13 pairs in 20 random-matrix levels, with constant pairing

A grain has 20 twofold levels at ε₁, …, ε₂₀ = 0, 2.6, 3.5, 4, 4.4, 4.8, 5.5, 6.4, 8.1, 8.6, 9.7, 10.2, 11.6, 13.7, 14, 15.5, 16.2, 16.9, 18.7, 19. With b_i† creating a pair in level i and n_i = b_i†b_i = 0 or 1, H = Σ 2ε_i n_i − Σ G_ij b_i†b_j, where G_ij = 0.2 for all i and j. Bound the lowest energy E of 26 electrons that are all paired (77,520 states).

After allowing for any numerical error, bounds are rounded outwards (lower ones down, upper ones up). Gaps come from the printed numbers.

The best single filling of 13 levels gives E ≤ 158.8 − 2.6 = 156.2. Second-order perturbation theory lowers that by 0.2²/4.2 + 0.2²/4.8 + 0.2²/7 + 0.2²/7.6 + … (91 terms) ≈ 0.218, to 155.982, which the bounds below show to be over E. ⟨H⟩ is linear in the positive matrix P_ij = ⟨b_i†b_j⟩ of trace 13, and a single pair's energies are ≥ −0.27, 4.87, 6.68, 7.75, 8.60, …, so E ≥ 13·(−0.27) = −3.51. Yang's cap of 13·8/20 = 26/5 on P's eigenvalues gives E ≥ (26/5)·(−0.27) + (26/5)·4.87 + (13/5)·6.68 ≥ 41.28.

Projected BCS gives E ≤ 155.9172 and diagonalization gives E ≤ 155.9105, a gain of 0.2895 on the single filling, and gaps are shares of that. Minimizing ⟨H⟩ under more and more conditions that every state obeys (⪰ 0 marks a Gram matrix) gives lower bounds:
(1) P ⪰ 0, ⟨n_i⟩ ≤ 1 and Σ⟨n_i⟩ = 13 (210 moments, 50 ms): E ≥ 120.3324, gap 12289%. This optimum has |P(1,2)| = 1.00, above √((1 − ⟨n₁⟩)(1 − ⟨n₂⟩)) = √((1 − 1.00)(1 − 1.00)), which (2) forbids.
(2) Holes, ⟨b_i b_j†⟩ ⪰ 0 (210 moments, 90 ms): E ≥ 155.9081, gap 0.83%.
(3) Positive density matrices for all 190 sets of two levels (400 moments, 0.6 s): E ≥ 155.9081, no gain to these digits.
(4) ⟨n_i n_j⟩ ⪰ 0 and Σ_j ⟨n_i n_j⟩ = 13⟨n_i⟩ (400 moments, 0.6 s): E ≥ 155.9081, no gain to these digits.
(5) The 40 matrices ⟨m b_i†b_j + (1 − m) b_j b_i†⟩ ⪰ 0, with m = n_k or 1 − n_k and i, j ≠ k (400 moments, 1 s): E ≥ 155.9081, no gain to these digits.
At (5), dropping (2) gives 155.9006, (3) gives 155.9081 and (4) gives 155.9081.

Some of the moments at some of these optima (uncertified), beside the trial states':
optimum | (1) | (2) | (4) | projected BCS | diagonalization
⟨n₁⟩ | 1.00 | 1.00 | 1.00 | 1.00 | 1.00
⟨n₁₀⟩ | 1.00 | 1.00 | 1.00 | 1.00 | 1.00
⟨n₁₁⟩ | 1.00 | 1.00 | 1.00 | 1.00 | 1.00
⟨n₁₂⟩ | 1.00 | 0.99 | 0.99 | 1.00 | 0.99
⟨n₁₃⟩ | 0.56 | 0.99 | 0.99 | 0.99 | 0.99
⟨n₁₄⟩ | 0.13 | 0.01 | 0.01 | 0.01 | 0.01
⟨n₁₅⟩ | 0.11 | 0.01 | 0.01 | 0.01 | 0.01
⟨n₁₆⟩ | 0.06 | 0.004 | 0.004 | 0.004 | 0.004
⟨n₁₇⟩ | 0.05 | 0.003 | 0.003 | 0.003 | 0.003
⟨n₂₀⟩ | 0.02 | 0.002 | 0.002 | 0.002 | 0.002
P(13,1) | 0.75 | 0.002 | 0.002 | 0.002 | 0.002
P(13,12) | 0.75 | 0.01 | 0.01 | 0.01 | 0.01
P(13,14) | 0.27 | 0.07 | 0.07 | 0.05 | 0.07
P(13,15) | 0.25 | 0.06 | 0.06 | 0.05 | 0.06
P(13,20) | 0.12 | 0.02 | 0.02 | 0.02 | 0.02
P's top eigenvalue | 13.00 | 1.06 | 1.06 | 1.05 | 1.05

In all, E is 155.9081 to 155.9105, with the lower bound from step (2), whose own certificate isn't printed. Other sectors are bounded by separate runs of step (5) and of the trial states. A single electron added to level 14 blocks it and brings ε = 13.7, for an energy of 169.6796 to 169.6807, while 13 pairs have 155.9081 to 155.9105 and 14 have 182.9941 to 182.9979. The first minus the mean of the other two, an odd–even difference, is 0.2254 to 0.2296, so an unpaired electron in this level costs energy.